Ising model on the pyrochlore lattice, with J₁, J₂, J₃′ and J₄

The infinite pyrochlore lattice has sites (0,0,0), (1,1,0), (1,0,1), (0,1,1), repeated with periods (2,2,0), (2,0,2) and (0,2,2), with metric R² = x² + y² + z². Each site has a spin σ = ±1, and H = Σ J σᵢσⱼ, counting each pair once, with couplings labelled by symmetry class.

class | R² | example | pairs per site
1 | 2 | (0,0,0) to (1,1,0) | 3
2 | 6 | (0,0,0) to (2,−1,1) | 6
3′ | 8 | (0,0,0) to (2,2,0), a site at its midpoint | 3
4 | 10 | (0,0,0) to (−3,1,0) | 6

Bound the ground-state energy per site, E₀, for (J₁, J₂, J₃′, J₄) = (5, −1, −2, −1), (−10, 4, −5, 5), (−6, 3, 2, 1) and (4, −3, −3, 1).

With spatial averages C = ⟨σᵢσⱼ⟩, the energy per site is E = 3J₁C₁ + 6J₂C₂ + 3J₃′C₃′ + 6J₄C₄. An inequality that holds in every state of a small cluster can be averaged over all the cluster's symmetry images. That makes it a linear constraint on these moments in any configuration, periodic or not. Below, a, b, c, … are the values on a cluster's sites, in order, and brackets give the classes of their pairs. Each step adds a constraint that the last optimum violates, and minimizes E again. The steps were picked from a wider search, with the final certificate known.

For (5, −1, −2, −1), E = 15C₁ − 6C₂ − 6C₃′ − 6C₄. Term by term, E ≥ −33 at the moments (C₁, C₂, C₃′, C₄) = (−1, 1, 1, 1).
On the right triangle a (0,0,0), b (2,2,0), c (1,0,1) [ac in class 1; bc in 2; ab in 3′], ⟨(a−b+c)²⟩ = 3 + 2C₁ − 2C₂ − 2C₃′ ≥ 1, as the sum is odd, so L₁ = 1 + C₁ − C₂ − C₃′ ≥ 0. It was −2 at the last optimum; now linear programming gives E ≥ −21 at (−1, 1, −1, 1).
On the equilateral triangle a (0,0,0), b (1,1,0), c (1,0,1) [all pairs in class 1], (a+b+c)² ≥ 1 gives L₂ = 1 + 3C₁ ≥ 0. It was −2; now E ≥ −15 at (−1/3, 1, −1/3, 1).
On (0,0,0), (−3,1,0), (0,1,1) [ac in 1; ab, bc in 4], (a−b+c)² ≥ 1 gives L₃ = 1 + C₁ − 2C₄ ≥ 0. It was −4/3; now E ≥ −11 at (−1/3, 1, −1/3, 1/3).
On a (2,1,−1), b (0,0,0), c (2,2,0), d (1,0,1), e (0,1,1) [ac, bd, be, de in 1; ab, ad, cd, ce in 2; ae, bc in 3′], ⟨(b+d+e−a−c)²⟩ = 5 + 8C₁ − 8C₂ − 4C₃′ ≥ 1, so L₄ = 1 + 2C₁ − 2C₂ − C₃′ ≥ 0. It was −4/3, but (−1/3, −1/3, 1, 1/3) still reaches −11.
On (3,0,−1), (0,0,0), (2,2,0) [ac in 2; bc in 3′; ab in 4], (a−b+c)² ≥ 1 gives L₅ = 1 + C₂ − C₃′ − C₄ ≥ 0. It was −2/3; now E ≥ −29/3 at (−1/3, −1/9, 5/9, 1/3).
On a (1,1,0), b (2,2,0), c (1,0,1), d (0,1,1), e (3,2,1), f (3,1,2), g (0,2,2) [ab, ac, ad, be, cd, dg, ef in 1; ae, ag, bc, bd, bf, cf, cg in 2; af, bg, ce in a further class 3, with R² = 8; de, df, eg, fg in 4], ⟨(a+b+c+2d−e−f+2g)²⟩ = 13 + 20C₁ + 8C₂ − 16C₄ ≥ 1, so L₆ = 3 + 5C₁ + 2C₂ − 4C₄ ≥ 0. It was −2/9; now E ≥ −66/7 at (−2/7, −1/14, 4/7, 5/14).
On (0,0,0), (2,2,0), (2,0,2) [bc in 3; ab, ac in 3′], (b+c−a)² ≥ 1 gives 1 − 2C₃′ + C₃ ≥ 0. On a (4,0,0), b (1,1,0), c (2,2,0), d (1,0,1), e (4,1,1) [ae, bc, bd in 1; cd, ce in 2; ac in 3; ab, ad, be, de in 4], ⟨(b+c+d−a−e)²⟩ = 5 + 6C₁ − 8C₄ − 2C₃ ≥ 1, so 2 + 3C₁ − 4C₄ − C₃ ≥ 0. Adding these two cancels C₃ and leaves L₇ = 3 + 3C₁ − 2C₃′ − 4C₄ ≥ 0. It was −3/7; now E ≥ −9 at (−1/3, 0, 1/3, 1/3).
The certificate is E + 9 = (3/2)L₂ + 3L₄ + (3/2)L₇, in which no term is negative. From above, a search of periodic cells suggests σ = −1 only at (0,0,0), (1,5,0), (1,0,1), (3,2,1), (2,3,1), (0,5,1), (0,2,2), (1,3,2), with periods (2,0,2), (2,4,−2), (−2,4,2) (16-site cell). Per cell 32 of 48, 48 of 96, 16 of 48 and 32 of 96 pairs are antiparallel, which matches the optimum, so E₀ = −9.
Relative to the ordering energy (a uniformly random configuration’s energy minus this one’s), 9, the gap went 267%, 133%, 67%, 22%, 22%, 7.4%, 4.8%, 0, and dropping one constraint reopens it to 3.9% (L₂), 22% (L₄) or 4.8% (L₇). For general couplings the multipliers are (2J₁ + 12J₂ − 8J₃′ + 11J₄)/2 on L₂, 3J₃′ − 6J₂ − 3J₄ on L₄, 3J₃′ − 3J₂ − 3J₄ on L₆ and (6J₂ − 6J₃′ + 3J₄)/2 on L₇. Varying J₄ alone, the proof holds for −14/11 ≤ J₄ ≤ −1.

For (−10, 4, −5, 5), E = −30C₁ + 24C₂ − 15C₃′ + 30C₄. With L₁ to L₇, E ≥ −99 at (1, −1, 1, −1).
On (−1,−1,0), (0,0,0), (1,0,1) [ab, bc in 1; ac in 2], (a−b+c)² ≥ 1 gives L₈ = 1 − 2C₁ + C₂ ≥ 0. It was −2; now E ≥ −69 at (0, −1, 1, −1).
On the sites of L₁, (b+c−a)² ≥ 1 gives L₉ = 1 − C₁ + C₂ − C₃′ ≥ 0. It was −1; now E ≥ −54 at (0, −1, 0, −1).
On (3,−1,0), (0,0,0), (2,2,0) [bc in 3′; ab, ac in 4], (a+b+c)² ≥ 1 gives L₁₀ = 1 + C₃′ + 2C₄ ≥ 0. It was −1; now E ≥ −51 at (1, 1, 1, −1).
On the sites of L₅, (a+b−c)² ≥ 1 gives L₁₁ = 1 − C₂ − C₃′ + C₄ ≥ 0. It was −2; now E ≥ −309/7 at (3/7, −1/7, 3/7, −5/7).
On the tetrahedron a (0,1,1), b (0,0,0), c (3,−1,0), d (3,2,1) [ab in 1; bc, cd, da in 4], one of a = b, b ≠ c, c ≠ d, d ≠ a must fail. Their failure rates obey (1 − C₁)/2 + 3(1 + C₄)/2 ≥ 1, or L₁₂ = 2 − C₁ + 3C₄ ≥ 0. It was −4/7; now E ≥ −207/5 at (1/5, −3/5, 1/5, −3/5).
On (2,1,−1), (3,−1,0), (0,0,0) [ab, ac in 2; bc in 4], (a+b+c)² ≥ 1 gives L₁₃ = 1 + 2C₂ + C₄ ≥ 0. It was −4/5; now E ≥ −39 at (5/13, −3/13, 5/13, −7/13).
On (0,0,0), (−1,3,0), (−3,0,1) [ab, ac in 4; bc in a further class 5, with R² = 14], (a+b+c)² ≥ 1 gives 1 + 2C₄ + C₅ ≥ 0. On a (1,2,−1), b (0,0,0), c (1,1,0), d (3,2,1), e (2,0,2) [ac, bc in 1; ab, cd, ce, de in 2; ad, be in 3′; ae, bd in 5], ⟨(c+d+e−a−b)²⟩ = 5 − 4C₁ + 8C₂ − 4C₃′ − 4C₅ ≥ 1, so 1 − C₁ + 2C₂ − C₃′ − C₅ ≥ 0. Adding these two cancels C₅ and leaves L₁₄ = 2 − C₁ + 2C₂ − C₃′ + 2C₄ ≥ 0. It was −4/13; now E ≥ −75/2 at (1/2, 0, 1/2, −1/2).
The certificate is E + 75/2 = (33/8)L₈ + (81/8)L₉ + (27/4)L₁₂ + (39/8)L₁₄. Take σ = +1 only where x + y − z ≡ 0 mod 8 (8-site cell). Per cell 6 of 24, 24 of 48, 6 of 24 and 36 of 48 pairs are antiparallel, which matches the optimum, so E₀ = −75/2.
Relative to the ordering energy, 75/2, the gap went 164%, 84%, 44%, 36%, 18%, 10%, 4.0%, 0, and dropping one constraint reopens it to 15% (L₈), 2.1% (L₁₂) or 4.0% (L₁₄). Dropping just L₉ costs nothing. The simpler choice of σ = −1 only where z ≡ 0 mod 2 (4-site cell) has moments (−1/3, −1/3, 1, −1/3), so the certificate's nonzero terms are L₈ = 4/3 and L₁₂ = 4/3, and it lies (33/8)·(4/3) + (27/4)·(4/3) = 29/2 above the lower bound.

For (−6, 3, 2, 1), E = −18C₁ + 18C₂ + 6C₃′ + 6C₄. With L₁ to L₁₄, E ≥ −39/2 at (1/4, −1/2, −1, 0).
On (2,2,0), (1,0,1), (3,1,2) [all pairs in class 2], (a+b+c)² ≥ 1 gives L₁₅ = 1 + 3C₂ ≥ 0. It was −1/2; now E ≥ −18 at (1/3, −1/3, −1, 0).
On (0,0,0), (1,1,0), (2,2,0) [ab, bc in 1; ac in 3′], (a−b+c)² ≥ 1 gives L₁₆ = 1 − 2C₁ + C₃′ ≥ 0. It was −2/3; now E ≥ −16 at (1/3, −1/3, −1/3, −1/3).
On a (0,−1,−1), b (3,0,−1), c (2,−2,0), d (0,0,0), e (1,1,0), f (1,0,1) [ad, de, df, ef in 1; ac, ae, af, bc, be, cf in 2; bf, cd in 3; ab, bd, ce in 4], ⟨(2a+b+c−d+e+f)²⟩ = 9 − 6C₁ + 18C₂ + 4C₄ ≥ 1, so L₁₇ = 4 − 3C₁ + 9C₂ + 2C₄ ≥ 0. It was −2/3; now E ≥ −192/13 at (5/13, −3/13, −3/13, −5/13).
On a (2,0,−2), b (3,−1,0), c (0,0,0), d (1,1,0), e (2,2,0), f (1,0,1) [cd, cf, de, df in 1; ab, ad, bf, ef in 2; ac, bd in 3; ae, ce in 3′; af, bc, be in 4], ⟨(a+b+c−d+2e+f)²⟩ = 9 − 6C₁ + 6C₂ + 8C₃′ + 8C₄ ≥ 1, so L₁₈ = 4 − 3C₁ + 3C₂ + 4C₃′ + 4C₄ ≥ 0. It was −4/13; now E ≥ −276/19 at (7/19, −5/19, −5/19, −5/19).
On a (2,1,−1), b (3,−1,0), c (0,0,0), d (1,1,0), e (2,2,0), f (1,0,1), g (0,1,1), k (1,−1,2), l (2,0,2), add these lines, whose means follow the arrows:
  3ae + 2cg − (df + fk) − 2(cd + dg) − 3(ad + de) → −7C₁
  2(ab + ac + bl + eg + gl) + af + ef − 2dl → 10C₂
  2(ag + ce + cl) + dk → 7C₃′
  2(al + bc + be) → 6C₄
  2el − 2bd → 0, in class 3
  2bg − (ak + ek) → 0, in class 5
Over 2⁹ states the least sum is −8, so L₁₉ = 8 − 7C₁ + 10C₂ + 7C₃′ + 6C₄ ≥ 0. It was −12/19; now E ≥ −14 at (1/3, −1/3, −1/3, 0).
The certificate is E + 14 = (75/14)L₈ + (1/14)L₁₅ + (3/7)L₁₇ + (6/7)L₁₉. Take σ = −1 only at (0,0,0), (1,1,0), (1,0,1), (0,1,1), (0,2,2), (1,3,2), (1,2,3), (0,3,3), with periods (4,0,0), (0,4,0), (2,2,4) (16-site cell). Per cell 16 of 48, 64 of 96, 32 of 48 and 48 of 96 pairs are antiparallel, which matches the optimum, so E₀ = −14.
Relative to the ordering energy, 14, the gap went 39%, 29%, 14%, 5.5%, 3.8%, 0, and dropping one constraint reopens it to 7.1% (L₈), 2.0% (L₁₇) or 3.8% (L₁₉). Dropping just L₁₅ costs nothing. As C₃′ = −1/3 + (1/7)L₈ + (16/21)L₁₅ − (3/7)L₁₇ + (1/7)L₁₉, any configuration within ε of E₀ has −1/3 − ε ≤ C₃′ ≤ −1/3 + (32/3)ε.

For (4, −3, −3, 1), E = 12C₁ − 18C₂ − 9C₃′ + 6C₄. With L₁ to L₁₉, E ≥ −13 at (1/3, 1, −1/3, −1/3).
On the sites of L₁₃, (b+c−a)² ≥ 1 gives L₂₀ = 1 − 2C₂ + C₄ ≥ 0. It was −4/3; now E ≥ −57/5 at (−1/5, 1/5, 1/5, −3/5).
On the sites of L₃, (a+b+c)² ≥ 1 gives L₂₁ = 1 + C₁ + 2C₄ ≥ 0. It was −2/5; now E ≥ −123/11 at (−1/11, 3/11, 3/11, −5/11).
On a (2,1,−1), b (1,2,−1), c (0,0,0), d (2,2,0), e (1,0,1), f (0,1,1), g (3,2,1), k (2,3,1), l (2,0,2), m (0,2,2), add:
  2(ab + ad + bd + ce + cf + ef) → 12C₁
  −(ag + bk + gl + km) − 2(ac + ae + bc + bf + de + df + em + fl) → −20C₂
  −(cl + cm) − 2cd − 3(af + be) → −10C₃′
  2(al + bm) + ek + fg + gm + kl → 8C₄
  dl + dm − 2lm → 0, in class 3
Over 2¹⁰ states the least sum is −10, so L₂₂ = 5 + 6C₁ − 10C₂ − 5C₃′ + 4C₄ ≥ 0. It was −16/11; now E ≥ −9 at (−1/3, 1/3, −1/3, −1/3).
The certificate is E + 9 = (3/2)L₄ + (3/2)L₂₂. Take σ = +1 everywhere. Per cell 0 of 12, 0 of 24, 0 of 12 and 0 of 24 pairs are antiparallel, and the moments are (1, 1, 1, 1), so E₀ = −9.
Relative to the ordering energy, 9, the gap went 44%, 27%, 24%, 0, and dropping one constraint reopens it to 8.9% (L₄) or 24% (L₂₂).

The searches whose results were kept took 2 s.